Masses 1, 1, 4 and 4 with charges 3, 3, 1 and 3 in a 3D trap, at coupling 0.2

In the 3D continuum (ħ = 1), with no exchange symmetry imposed,
H = p₁²/2 + p₂²/2 + p₃²/8 + p₄²/8 + 3r₁²/2 + 3r₂²/2 + r₃²/2 + 3r₄²/2 + 1.8/r₁₂ + 0.6/r₁₃ + 1.8/r₁₄ + 0.6/r₂₃ + 1.8/r₂₄ + 0.6/r₃₄.
Bound the lowest energy E.

Final and intermediate bounds are rounded outwards (lower ones down, upper ones up), with their coefficients rounded in the safe direction. Gaps come from the printed bounds.

1. No repulsion. Dropping the positive repulsion leaves independent oscillators, so E ≥ (3/2)(√3 + √3 + 1/2 + √3/2) ≥ 7.245.

2. Tangents. By convexity in r², g/r ≥ 3g/(2d) − gr²/(2d³):
d = 1.6: 1.8/r₁₂ ≥ 1.6875 − 0.440r₁₂²/2
d = 1.6: 0.6/r₁₃ ≥ 0.5625 − 0.147r₁₃²/2
d = 1.4: 1.8/r₁₄ ≥ 1.9285 − 0.656r₁₄²/2
d = 1.6: 0.6/r₂₃ ≥ 0.5625 − 0.147r₂₃²/2
d = 1.4: 1.8/r₂₄ ≥ 1.9285 − 0.656r₂₄²/2
d = 1.4: 0.6/r₃₄ ≥ 0.6428 − 0.219r₃₄²/2
The potential is then at least 7.3123 + Σ Kᵢⱼrᵢ·rⱼ/2, with K = [1.757, 0.44, 0.147, 0.656; 0.44, 1.757, 0.147, 0.656; 0.147, 0.147, 0.487, 0.219; 0.656, 0.656, 0.219, 1.469].

3. A sum of squares. For symmetric B and the mass matrix M, Σ ‖(∇ⱼ + (Br)ⱼ)ψ‖²/(2mⱼ) ≥ 0 says that the kinetic energy plus r·BM⁻¹Br/2 is at least (3/2)Σ Bᵢᵢ/mᵢ. B = [1.29, 0.16, 0.07, 0.33; 0.16, 1.29, 0.07, 0.33; 0.07, 0.07, 1.33, 0.19; 0.33, 0.33, 0.19, 2.21] leaves
K − BM⁻¹B = [0.03885, −0.00125, 0.00655, −0.00815; −0.00125, 0.03885, 0.00655, −0.00815; 0.00655, 0.00655, 0.02595, 0.00465; −0.00815, −0.00815, 0.00465, 0.02115],
which is diagonally dominant, hence nonnegative. Dropping it, E ≥ 7.3123 + (3/2)(1.29 + 1.29 + 1.33/4 + 2.21/4) ≥ 12.509.

4. A Gaussian trial state. In exp(−r·Cr/20), ⟨pᵢ²⟩ = 0.15Cᵢᵢ, and each Cartesian component has the covariance 5C⁻¹. A component of rᵢⱼ has the variance σ² = 5(C⁻¹ᵢᵢ + C⁻¹ⱼⱼ − 2C⁻¹ᵢⱼ), and ⟨1/rᵢⱼ⟩ = √(2/π)/σ. Take C = [12, 2, 1, 3; 2, 12, 1, 3; 1, 1, 12, 2; 3, 3, 2, 22], whose leading minors are 12, 140, 1660, 34040, with C⁻¹ = [3002, −402, −160, −340; −402, 3002, −160, −340; −160, −160, 2900, −220; −340, −340, −220, 1660]/34040.
Kinetic energy: 0.075(12 + 12 + 12/4 + 22/4) = 2.4375
Trap: (15/2)(3·3002 + 3·3002 + 2900 + 3·1660)/34040 ≤ 5.7048
Repulsion: √(13616/π)·(1.8/√6808 + 0.6/√6222 + 1.8/√5342 + 0.6/√6222 + 1.8/√5342 + 0.6/√5000) ≤ 6.2390
So E ≤ 2.4375 + 5.7048 + 6.2390 ≤ 14.382.

Result: 12.509 ≤ E ≤ 14.382. The gap is 26.2% of the trial energy's rise above step 1, 7.137.

Second case. With no exchange symmetry imposed,
H = p₁²/2 + p₂²/2 + p₃²/8 + p₄²/8 + 3r₁²/2 + 3r₂²/2 + r₃²/2 + 3r₄²/2 + 4.5/r₁₂ + 1.5/r₁₃ + 4.5/r₁₄ + 1.5/r₂₃ + 4.5/r₂₄ + 1.5/r₃₄.

1. No repulsion. Dropping the positive repulsion leaves independent oscillators, so E ≥ (3/2)(√3 + √3 + 1/2 + √3/2) ≥ 7.24.

2. Tangents. By convexity in r², g/r ≥ 3g/(2d) − gr²/(2d³):
d = 1.9: 4.5/r₁₂ ≥ 3.552 − 0.657r₁₂²/2
d = 2: 1.5/r₁₃ ≥ 1.125 − 0.188r₁₃²/2
d = 1.8: 4.5/r₁₄ ≥ 3.75 − 0.772r₁₄²/2
d = 2: 1.5/r₂₃ ≥ 1.125 − 0.188r₂₃²/2
d = 1.8: 4.5/r₂₄ ≥ 3.75 − 0.772r₂₄²/2
d = 2: 1.5/r₃₄ ≥ 1.125 − 0.188r₃₄²/2
The potential is then at least 14.427 + Σ Kᵢⱼrᵢ·rⱼ/2, with K = [1.383, 0.657, 0.188, 0.772; 0.657, 1.383, 0.188, 0.772; 0.188, 0.188, 0.436, 0.188; 0.772, 0.772, 0.188, 1.268].

3. A sum of squares. B = [1.11, 0.27, 0.1, 0.41; 0.27, 1.11, 0.1, 0.41; 0.1, 0.1, 1.25, 0.13; 0.41, 0.41, 0.13, 1.9] leaves
K − BM⁻¹B = [0.033475, 0.013075, 0.005425, 0.0082; 0.013075, 0.033475, 0.005425, 0.0082; 0.005425, 0.005425, 0.02115, 0.003625; 0.0082, 0.0082, 0.003625, 0.025075],
which is diagonally dominant, hence nonnegative. Dropping it, E ≥ 14.427 + (3/2)(1.11 + 1.11 + 1.25/4 + 1.9/4) ≥ 18.93.

4. A Gaussian trial state. Take C = [10, 3, 1, 5; 3, 10, 1, 5; 1, 1, 8, 3; 5, 5, 3, 16], whose leading minors are 10, 91, 714, 8225, with C⁻¹ = [1004, −171, −7, −259; −171, 1004, −7, −259; −7, −7, 1106, −203; −259, −259, −203, 714]/8225.
Kinetic energy: 0.075(10 + 10 + 8/4 + 16/4) = 1.95
Trap: (15/2)(3·1004 + 3·1004 + 1106 + 3·714)/8225 ≤ 8.455
Repulsion: √(3290/π)·(4.5/√2350 + 1.5/√2124 + 4.5/√2236 + 1.5/√2124 + 4.5/√2236 + 1.5/√2226) ≤ 12.299
So E ≤ 1.95 + 8.455 + 12.299 ≤ 22.71.

Result: 18.93 ≤ E ≤ 22.71. The gap is 24.4% of the trial energy's rise above step 1, 15.47.

Third case. With no exchange symmetry imposed,
H = p₁²/2 + p₂²/2 + p₃²/8 + p₄²/8 + 3r₁²/2 + 3r₂²/2 + r₃²/2 + 3r₄²/2 + 9/r₁₂ + 3/r₁₃ + 9/r₁₄ + 3/r₂₃ + 9/r₂₄ + 3/r₃₄.

1. No repulsion. As in the last case.

2. Tangents. By convexity in r², g/r ≥ 3g/(2d) − gr²/(2d³):
d = 2.3: 9/r₁₂ ≥ 5.869 − 0.740r₁₂²/2
d = 2.2: 3/r₁₃ ≥ 2.045 − 0.282r₁₃²/2
d = 2.2: 9/r₁₄ ≥ 6.136 − 0.846r₁₄²/2
d = 2.2: 3/r₂₃ ≥ 2.045 − 0.282r₂₃²/2
d = 2.2: 9/r₂₄ ≥ 6.136 − 0.846r₂₄²/2
d = 2.2: 3/r₃₄ ≥ 2.045 − 0.282r₃₄²/2
The potential is then at least 24.276 + Σ Kᵢⱼrᵢ·rⱼ/2, with K = [1.132, 0.74, 0.282, 0.846; 0.74, 1.132, 0.282, 0.846; 0.282, 0.282, 0.154, 0.282; 0.846, 0.846, 0.282, 1.026].

3. A sum of squares. B = [0.96, 0.35, 0.18, 0.5; 0.35, 0.96, 0.18, 0.5; 0.18, 0.18, 0.51, 0.22; 0.5, 0.5, 0.22, 1.4] leaves
K − BM⁻¹B = [0.0173, −0.0026, −0.00425, 0.0061; −0.0026, 0.0173, −0.00425, 0.0061; −0.00425, −0.00425, 0.012075, −0.00305; 0.0061, 0.0061, −0.00305, 0.0239],
which is diagonally dominant, hence nonnegative. Dropping it, E ≥ 24.276 + (3/2)(0.96 + 0.96 + 0.51/4 + 1.4/4) ≥ 27.87.

4. A Gaussian trial state. Take C = [9, 4, 2, 5; 4, 9, 2, 5; 2, 2, 5, 2; 5, 5, 2, 12], whose leading minors are 9, 65, 285, 2310, with C⁻¹ = [371, −91, −70, −105; −91, 371, −70, −105; −70, −70, 530, −30; −105, −105, −30, 285]/2310.
Kinetic energy: 0.075(9 + 9 + 5/4 + 12/4) ≤ 1.669
Trap: (15/2)(3·371 + 3·371 + 530 + 3·285)/2310 ≤ 11.725
Repulsion: √(924/π)·(9/√924 + 3/√1041 + 9/√866 + 3/√1041 + 9/√866 + 3/√875) ≤ 20.497
So E ≤ 1.669 + 11.725 + 20.497 ≤ 33.90.

Result: 27.87 ≤ E ≤ 33.90. The gap is 22.6% of the trial energy's rise above step 1, 26.66.